An exotic atom with one τ⁻, one p̄, two π⁻ and one μ⁻ around a charge 6

One τ⁻, one p̄, two π⁻ and one μ⁻, with masses rounded to 17, 9, 4/3 and 1, move in the continuum around a fixed point charge, with Coulomb forces alone: H = Σ (pᵢ²/(2mᵢ) − 6/rᵢ) + Σ 1/rᵢⱼ. The π⁻ are bosons. Bound the lowest energy E.

Final and intermediate bounds are rounded outwards (lower ones down, upper ones up). Gaps come from the printed bounds.

1. No repulsion. The 1s orbitals have exponents 102, 54, 8 and 6 and energies −306, −162, −24 and −18, so E ≥ −306 − 162 − 2·24 − 18 = −534.

2. Pair projections. By Cauchy–Schwarz, 1/rᵢⱼ is at least 1/⟨rᵢⱼ⟩ times the projector on both being in 1s. For 1s exponents a and b, ⟨r⟩ = 3/(2a) + 3/(2b) − (3a² + 7ab + 3b²)/(2(a + b)³). With lengths in units of 1/6:
τ⁻p̄: ⟨r⟩ = 3/34 + 3/18 − (3·17² + 7·17·9 + 3·9²)/(2·26³) ≤ 0.1929, and 6/0.1929 ≥ 31.10
τ⁻π⁻: ⟨r⟩ = 3/34 + 3/(8/3) − (3·17² + 7·17·(4/3) + 3·(4/3)²)/(2·(55/3)³) ≤ 1.130, and 6/1.130 ≥ 5.30
τ⁻μ⁻: ⟨r⟩ = 3/34 + 3/2 − (3·17² + 7·17 + 3·1²)/(2·18³) ≤ 1.504, and 6/1.504 ≥ 3.98
p̄π⁻: ⟨r⟩ = 3/18 + 3/(8/3) − (3·9² + 7·9·(4/3) + 3·(4/3)²)/(2·(31/3)³) ≤ 1.142, and 6/1.142 ≥ 5.25
p̄μ⁻: ⟨r⟩ = 3/18 + 3/2 − (3·9² + 7·9 + 3·1²)/(2·10³) ≤ 1.513, and 6/1.513 ≥ 3.96
π⁻π⁻: ⟨r⟩ = 35/(16·(4/3)) ≤ 1.641, and 6/1.641 ≥ 3.65
π⁻μ⁻: ⟨r⟩ = 3/(8/3) + 3/2 − (3·(4/3)² + 7·(4/3) + 3·1²)/(2·(7/3)³) ≤ 1.930, and 6/1.930 ≥ 3.10
Leaving 1s costs at least 229.5 for τ⁻, 121.5 for p̄, 18 for π⁻ and 13.5 for μ⁻. The projectors commute, so it's enough to list the extra energy by how many of each species stay in 1s:
(1, 1, 2, 1): 31.10 + 2·5.30 + 3.98 + 2·5.25 + 3.96 + 3.65 + 2·3.10 = 69.99
(1, 1, 2, 0): 13.5 + 31.10 + 2·5.30 + 2·5.25 + 3.65 = 69.35
(1, 1, 1, 1): 18 + 31.10 + 5.30 + 3.98 + 5.25 + 3.96 + 3.10 = 70.69
(1, 1, 1, 0): 18 + 13.5 + 31.10 + 5.30 + 5.25 = 73.15
(1, 1, 0, 1): 2·18 + 31.10 + 3.98 + 3.96 = 75.04
(1, 1, 0, 0): 2·18 + 13.5 + 31.10 = 80.6
(1, 0, 2, 1): 121.5 + 2·5.30 + 3.98 + 3.65 + 2·3.10 = 145.93
(0, 1, 2, 1): 229.5 + 2·5.25 + 3.96 + 3.65 + 2·3.10 = 253.81
In all other cases the excitations alone cost more than the first row. The least is at (1, 1, 2, 0), so E ≥ −534 + 69.35 ≥ −464.7.

3. A trial state. The orbital e^(−ar) has ⟨p²⟩ = a² and ⟨1/r⟩ = a, and repels e^(−br) by ab(a² + 3ab + b²)/(a + b)³. Use e^(−100r) for τ⁻, e^(−49r) for p̄, e^(−5r) for π⁻ and e^(−3r) for μ⁻.
τ⁻: 100²/34 − 6·100 ≤ −305.8
p̄: 49²/18 − 6·49 ≤ −160.6
π⁻: 5²/(8/3) − 6·5 ≤ −20.6
μ⁻: 3²/2 − 6·3 = −13.5
τ⁻p̄: ⟨1/r⟩ = 100·49·(100² + 3·100·49 + 49²)/149³ ≤ 40.15
τ⁻π⁻: ⟨1/r⟩ = 100·5·(100² + 3·100·5 + 5²)/105³ ≤ 4.98
τ⁻μ⁻: ⟨1/r⟩ = 100·3·(100² + 3·100·3 + 3²)/103³ ≤ 3.00
p̄π⁻: ⟨1/r⟩ = 49·5·(49² + 3·49·5 + 5²)/54³ ≤ 4.92
p̄μ⁻: ⟨1/r⟩ = 49·3·(49² + 3·49·3 + 3²)/52³ ≤ 2.99
π⁻π⁻: ⟨1/r⟩ = 5·5/8 ≤ 3.13
π⁻μ⁻: ⟨1/r⟩ = 5·3·(5² + 3·5·3 + 3²)/8³ ≤ 2.32
E ≤ −305.8 − 160.6 − 2·20.6 − 13.5 + 40.15 + 2·4.98 + 3.00 + 2·4.92 + 2.99 + 3.13 + 2·2.32 ≤ −447.3.

Result: −464.7 ≤ E ≤ −447.3. The gap is 20.1% of the trial energy's rise above step 1, 86.7. The trial orbitals correspond to charges of about 5.88 for τ⁻, 5.44 for p̄, 3.75 for π⁻ and 3.00 for μ⁻. Step 2 is limited by the escape of one μ⁻ from 1s, which saves 0.64 against (1, 1, 2, 1).

Second case. One τ⁻, one p̄, two π⁻ and one μ⁻, with masses rounded to 17, 9, 4/3 and 1, move in the continuum around a fixed point charge, with Coulomb forces alone: H = Σ (pᵢ²/(2mᵢ) − 8/rᵢ) + Σ 1/rᵢⱼ.

1. No repulsion. The 1s orbitals have exponents 136, 72, 32/3 and 8 and energies −544, −288, −128/3 and −32, so E ≥ −544 − 288 − 2·(128/3) − 32 = −2848/3 ≥ −949.4.

2. Pair projections. With lengths in units of 1/8:
τ⁻p̄: ⟨r⟩ = 3/34 + 3/18 − (3·17² + 7·17·9 + 3·9²)/(2·26³) ≤ 0.1929, and 8/0.1929 ≥ 41.47
τ⁻π⁻: ⟨r⟩ = 3/34 + 3/(8/3) − (3·17² + 7·17·(4/3) + 3·(4/3)²)/(2·(55/3)³) ≤ 1.130, and 8/1.130 ≥ 7.07
τ⁻μ⁻: ⟨r⟩ = 3/34 + 3/2 − (3·17² + 7·17 + 3·1²)/(2·18³) ≤ 1.504, and 8/1.504 ≥ 5.31
p̄π⁻: ⟨r⟩ = 3/18 + 3/(8/3) − (3·9² + 7·9·(4/3) + 3·(4/3)²)/(2·(31/3)³) ≤ 1.142, and 8/1.142 ≥ 7.00
p̄μ⁻: ⟨r⟩ = 3/18 + 3/2 − (3·9² + 7·9 + 3·1²)/(2·10³) ≤ 1.513, and 8/1.513 ≥ 5.28
π⁻π⁻: ⟨r⟩ = 35/(16·(4/3)) ≤ 1.641, and 8/1.641 ≥ 4.87
π⁻μ⁻: ⟨r⟩ = 3/(8/3) + 3/2 − (3·(4/3)² + 7·(4/3) + 3·1²)/(2·(7/3)³) ≤ 1.930, and 8/1.930 ≥ 4.14
Leaving 1s costs at least 408 for τ⁻, 216 for p̄, 32 for π⁻ and 24 for μ⁻.
(1, 1, 2, 1): 41.47 + 2·7.07 + 5.31 + 2·7.00 + 5.28 + 4.87 + 2·4.14 = 93.35
(1, 1, 2, 0): 24 + 41.47 + 2·7.07 + 2·7.00 + 4.87 = 98.48
(1, 1, 1, 1): 32 + 41.47 + 7.07 + 5.31 + 7.00 + 5.28 + 4.14 = 102.27
(1, 1, 1, 0): 32 + 24 + 41.47 + 7.07 + 7.00 = 111.54
(1, 1, 0, 1): 2·32 + 41.47 + 5.31 + 5.28 = 116.06
(1, 1, 0, 0): 2·32 + 24 + 41.47 = 129.47
(1, 0, 2, 1): 216 + 2·7.07 + 5.31 + 4.87 + 2·4.14 = 248.6
(0, 1, 2, 1): 408 + 2·7.00 + 5.28 + 4.87 + 2·4.14 = 440.43
In all other cases the excitations alone cost more than the first row. The least is at (1, 1, 2, 1), so E ≥ −2848/3 + 93.35 = −51359/60 ≥ −856.0.

3. A trial state. Use e^(−134r) for τ⁻, e^(−67r) for p̄, e^(−7r) for π⁻ and e^(−5r) for μ⁻.
τ⁻: 134²/34 − 8·134 ≤ −543.8
p̄: 67²/18 − 8·67 ≤ −286.6
π⁻: 7²/(8/3) − 8·7 ≤ −37.6
μ⁻: 5²/2 − 8·5 = −27.5
τ⁻p̄: ⟨1/r⟩ = 134·67·(134² + 3·134·67 + 67²)/201³ ≤ 54.60
τ⁻π⁻: ⟨1/r⟩ = 134·7·(134² + 3·134·7 + 7²)/141³ ≤ 6.97
τ⁻μ⁻: ⟨1/r⟩ = 134·5·(134² + 3·134·5 + 5²)/139³ ≤ 4.99
p̄π⁻: ⟨1/r⟩ = 67·7·(67² + 3·67·7 + 7²)/74³ ≤ 6.89
p̄μ⁻: ⟨1/r⟩ = 67·5·(67² + 3·67·5 + 5²)/72³ ≤ 4.96
π⁻π⁻: ⟨1/r⟩ = 5·7/8 ≤ 4.38
π⁻μ⁻: ⟨1/r⟩ = 7·5·(7² + 3·7·5 + 5²)/12³ ≤ 3.63
E ≤ −543.8 − 286.6 − 2·37.6 − 27.5 + 54.60 + 2·6.97 + 4.99 + 2·6.89 + 4.96 + 4.38 + 2·3.63 ≤ −829.1.

Result: −856.0 ≤ E ≤ −829.1. The gap is 22.4% of the trial energy's rise above step 1, 120.3. The trial orbitals correspond to charges of about 7.88 for τ⁻, 7.44 for p̄, 5.25 for π⁻ and 5.00 for μ⁻.

Third case. One τ⁻, one p̄, two π⁻ and one μ⁻, with masses rounded to 17, 9, 4/3 and 1, move in the continuum around a fixed point charge, with Coulomb forces alone: H = Σ (pᵢ²/(2mᵢ) − 10/rᵢ) + Σ 1/rᵢⱼ.

1. No repulsion. The 1s orbitals have exponents 170, 90, 40/3 and 10 and energies −850, −450, −200/3 and −50, so E ≥ −850 − 450 − 2·(200/3) − 50 = −4450/3 ≥ −1483.4.

2. Pair projections. With lengths in units of 1/10:
τ⁻p̄: ⟨r⟩ = 3/34 + 3/18 − (3·17² + 7·17·9 + 3·9²)/(2·26³) ≤ 0.1929, and 10/0.1929 ≥ 51.84
τ⁻π⁻: ⟨r⟩ = 3/34 + 3/(8/3) − (3·17² + 7·17·(4/3) + 3·(4/3)²)/(2·(55/3)³) ≤ 1.130, and 10/1.130 ≥ 8.84
τ⁻μ⁻: ⟨r⟩ = 3/34 + 3/2 − (3·17² + 7·17 + 3·1²)/(2·18³) ≤ 1.504, and 10/1.504 ≥ 6.64
p̄π⁻: ⟨r⟩ = 3/18 + 3/(8/3) − (3·9² + 7·9·(4/3) + 3·(4/3)²)/(2·(31/3)³) ≤ 1.142, and 10/1.142 ≥ 8.75
p̄μ⁻: ⟨r⟩ = 3/18 + 3/2 − (3·9² + 7·9 + 3·1²)/(2·10³) ≤ 1.513, and 10/1.513 ≥ 6.60
π⁻π⁻: ⟨r⟩ = 35/(16·(4/3)) ≤ 1.641, and 10/1.641 ≥ 6.09
π⁻μ⁻: ⟨r⟩ = 3/(8/3) + 3/2 − (3·(4/3)² + 7·(4/3) + 3·1²)/(2·(7/3)³) ≤ 1.930, and 10/1.930 ≥ 5.18
Leaving 1s costs at least 637.5 for τ⁻, 337.5 for p̄, 50 for π⁻ and 37.5 for μ⁻.
(1, 1, 2, 1): 51.84 + 2·8.84 + 6.64 + 2·8.75 + 6.60 + 6.09 + 2·5.18 = 116.71
(1, 1, 2, 0): 37.5 + 51.84 + 2·8.84 + 2·8.75 + 6.09 = 130.61
(1, 1, 1, 1): 50 + 51.84 + 8.84 + 6.64 + 8.75 + 6.60 + 5.18 = 137.85
(1, 1, 1, 0): 50 + 37.5 + 51.84 + 8.84 + 8.75 = 156.93
(1, 1, 0, 1): 2·50 + 51.84 + 6.64 + 6.60 = 165.08
(1, 0, 2, 1): 337.5 + 2·8.84 + 6.64 + 6.09 + 2·5.18 = 378.27
(0, 1, 2, 1): 637.5 + 2·8.75 + 6.60 + 6.09 + 2·5.18 = 678.05
In all other cases the excitations alone cost more than the first row. The least is at (1, 1, 2, 1), so E ≥ −4450/3 + 116.71 ≥ −1366.7.

3. A trial state. Use e^(−168r) for τ⁻, e^(−85r) for p̄, e^(−10r) for π⁻ and e^(−7r) for μ⁻.
τ⁻: 168²/34 − 10·168 ≤ −849.8
p̄: 85²/18 − 10·85 ≤ −448.6
π⁻: 10²/(8/3) − 10·10 = −62.5
μ⁻: 7²/2 − 10·7 = −45.5
τ⁻p̄: ⟨1/r⟩ = 168·85·(168² + 3·168·85 + 85²)/253³ ≤ 69.04
τ⁻π⁻: ⟨1/r⟩ = 168·10·(168² + 3·168·10 + 10²)/178³ ≤ 9.94
τ⁻μ⁻: ⟨1/r⟩ = 168·7·(168² + 3·168·7 + 7²)/175³ ≤ 6.98
p̄π⁻: ⟨1/r⟩ = 85·10·(85² + 3·85·10 + 10²)/95³ ≤ 9.80
p̄μ⁻: ⟨1/r⟩ = 85·7·(85² + 3·85·7 + 7²)/92³ ≤ 6.93
π⁻π⁻: ⟨1/r⟩ = 5·10/8 = 6.25
π⁻μ⁻: ⟨1/r⟩ = 10·7·(10² + 3·10·7 + 7²)/17³ ≤ 5.12
E ≤ −849.8 − 448.6 − 2·62.5 − 45.5 + 69.04 + 2·9.94 + 6.98 + 2·9.80 + 6.93 + 6.25 + 2·5.12 ≤ −1329.9.

Result: −1366.7 ≤ E ≤ −1329.9. The gap is 24.0% of the trial energy's rise above step 1, 153.5. The trial orbitals correspond to charges of about 9.88 for τ⁻, 9.44 for p̄, 7.50 for π⁻ and 7.00 for μ⁻.